Shooting with a truncated series for a quadratic-plus-sextic potential on the half-line

(a) A particle on the half-line x > 0, with ψ(0) = 0, has H = −d²/dx² + V with V = x⁶/20 + x²/4 (ħ²/2m = 1). E₀ is its lowest energy. Enclose E₀ with a few terms of a Taylor series.
(b) As in (a), with V = x⁶/10 + x²/4.
(c) As in (a), with V = 2x⁶ + x²/4.

Bounds are rounded outwards (lower ones down, upper ones up). Gaps and percentages come from the rounded numbers as printed.

(a) Writing ψ = xf(x) makes f a radial function in 3 dimensions, with ∇²f = f″ + 2f′/x and weight x².

Solve (H − E)Pφ = 0 by a series P = Σcₙxⁿ with c₀ = 1, and cut it off, leaving (H − E)Pφ = Rφ. If P > 0 and R ≥ 0, Barta's inequality gives E₀ ≥ E. If R ≤ 0 up to a first zero of P, then Pφ cut off there is a trial state, and E₀ ≤ E.

With E = 2 and φ = e^(−3x²/4), n(n + 1)cₙ = (3n − 7/2)cₙ₋₂ − 2cₙ₋₄ + (1/20)cₙ₋₈. So c₂ = (5/2)/6 = 5/12 and c₄ = (85/24 − 2)/20 = 37/480. Stopping there,
  P = 37x⁴/480 + 5x²/12 + 1 > 0
  R = 37x¹⁰/9600 + x⁸/48 − 5x⁶/48 + 91x⁴/320 = (125/13104)x⁴(x² − 273/50)² + 37x¹⁰/9600 + 37x⁸/3276 ≥ 0
so E₀ ≥ 2.

With E = 8/3 and φ = e^(−3x²/4), n(n + 1)cₙ = (3n − 25/6)cₙ₋₂ − 2cₙ₋₄ + (1/20)cₙ₋₈. So c₂ = (11/6)/6 = 11/36, c₄ = (517/216 − 2)/20 = 17/864 and c₆ = (1411/5184 − 11/18)/42 = −251/31104. Stopping there,
  P(4) = 1 + 44/9 + 136/27 − 8032/243 < 0
  −R = 251x¹²/622080 − 17x¹⁰/17280 − 2443x⁸/77760 + 139409x⁶/933120 = x⁶(x² − 6)²(251x²/622080 + 5/1296) + 11x⁸/31104 + 9809x⁶/933120 ≥ 0 up to x = 4
so E₀ ≤ 8/3 < 2.67.

With E = 5/2 and φ = e^(−3x²/4), n(n + 1)cₙ = (3n − 4)cₙ₋₂ − 2cₙ₋₄ + (1/20)cₙ₋₈. So c₂ = 2/6 = 1/3, c₄ = (8/3 − 2)/20 = 1/30, c₆ = (7/15 − 2/3)/42 = −1/210 and c₈ = (−2/21 − 1/15 + 1/20)/72 = −47/30240. Stopping there,
  P(3) = 1 + 3 + 27/10 − 243/70 − 11421/1120 < 0
  −R = 47x¹⁴/604800 + x¹²/4200 − 361x¹⁰/75600 + 43x⁸/3024 = x⁸(x² − 4)²(47x²/604800 + 13/15120) + 13x¹⁰/15120 + x⁸/2160 ≥ 0 up to x = 3
so E₀ ≤ 5/2 = 2.5.

So 2.00 ≤ E₀ ≤ 2.50, a gap of 21% of the zero-point energy. Numerically (uncertified) E₀ ≈ 2.418. On the same scale the lower bound misses it by 17%, and the upper bounds 2.67 and 2.50 by 10% and 3.4%.

(b) With E = 2 and φ = e^(−3x²/4), n(n + 1)cₙ = (3n − 7/2)cₙ₋₂ − 2cₙ₋₄ + (1/10)cₙ₋₈. So c₂ = (5/2)/6 = 5/12 and c₄ = (85/24 − 2)/20 = 37/480. Stopping there,
  P = 37x⁴/480 + 5x²/12 + 1 > 0
  R = 37x¹⁰/4800 + x⁸/24 − 13x⁶/240 + 91x⁴/320 = (13/5040)x⁴(x² − 21/2)² + 37x¹⁰/4800 + 197x⁸/5040 ≥ 0
so E₀ ≥ 2.

With E = 3 and φ = e^(−x²/2), n(n + 1)cₙ = (2n − 4)cₙ₋₂ − (3/4)cₙ₋₄ + (1/10)cₙ₋₈. So c₂ = 0/6 = 0 and c₄ = (−3/4)/20 = −3/80. Stopping there,
  P(3) = 1 − 243/80 < 0
  −R = 3x¹⁰/800 − 41x⁶/320 + 3x⁴/10 = (3/800)x⁶(x² − 3)² + (9/400)x⁴(x² − 259/72)² + 2039x⁴/230400 ≥ 0 up to x = 3
so E₀ ≤ 3.

So 2.00 ≤ E₀ ≤ 3.00, a gap of 36% of the zero-point energy. Numerically (uncertified) E₀ ≈ 2.751. On the same scale the lower bound misses it by 27%, and the upper by 9.1%.

(c) With E = 14/3 and φ = e^(−7x²/4), n(n + 1)cₙ = (7n − 49/6)cₙ₋₂ − 12cₙ₋₄ + 2cₙ₋₈. So c₂ = (35/6)/6 = 35/36 and c₄ = (4165/216 − 12)/20 = 1573/4320. Stopping there,
  P = 1573x⁴/4320 + 35x²/36 + 1 > 0
  R = 1573x¹⁰/2160 + 35x⁸/18 − 853x⁶/360 + 16919x⁴/25920 = x⁴(x² − 1/2)²(1573x²/2160 + 16919/6480) + 5x⁸/81 + 1541x⁶/25920 ≥ 0
so E₀ ≥ 14/3 > 4.66.

With E = 6 and φ = e^(−x²), n(n + 1)cₙ = (4n − 8)cₙ₋₂ − (15/4)cₙ₋₄ + 2cₙ₋₈. So c₂ = 0/6 = 0 and c₄ = (−15/4)/20 = −3/16. Stopping there,
  P(2) = 1 − 3 < 0
  −R = 3x¹⁰/8 − 173x⁶/64 + 3x⁴ = (3/8)x⁶(x² − 3/2)² + (9/8)x⁴(x² − 227/144)² + 3767x⁴/18432 ≥ 0 up to x = 2
so E₀ ≤ 6.

With E = 11/2 and φ = e^(−7x²/4), n(n + 1)cₙ = (7n − 9)cₙ₋₂ − 12cₙ₋₄ + 2cₙ₋₈. So c₂ = 5/6, c₄ = (95/6 − 12)/20 = 23/120, c₆ = (253/40 − 10)/42 = −7/80 and c₈ = (−329/80 − 23/10 + 2)/72 = −353/5760. Stopping there,
  P(2) = 1 + 10/3 + 46/15 − 28/5 − 706/45 < 0
  −R = 353x¹⁴/2880 + 7x¹²/40 − 179x¹⁰/160 + 1177x⁸/1152 = x⁸(x² − 4/3)²(353x²/2880 + 271/540) + 7x¹⁰/4320 + 20143x⁸/155520 ≥ 0 up to x = 2
so E₀ ≤ 11/2 = 5.5.

So 4.66 ≤ E₀ ≤ 5.50, a gap of 16% of the zero-point energy. Numerically (uncertified) E₀ ≈ 5.310. On the same scale the lower bound misses it by 12%, and the upper bounds 6.00 and 5.50 by 13% and 3.6%.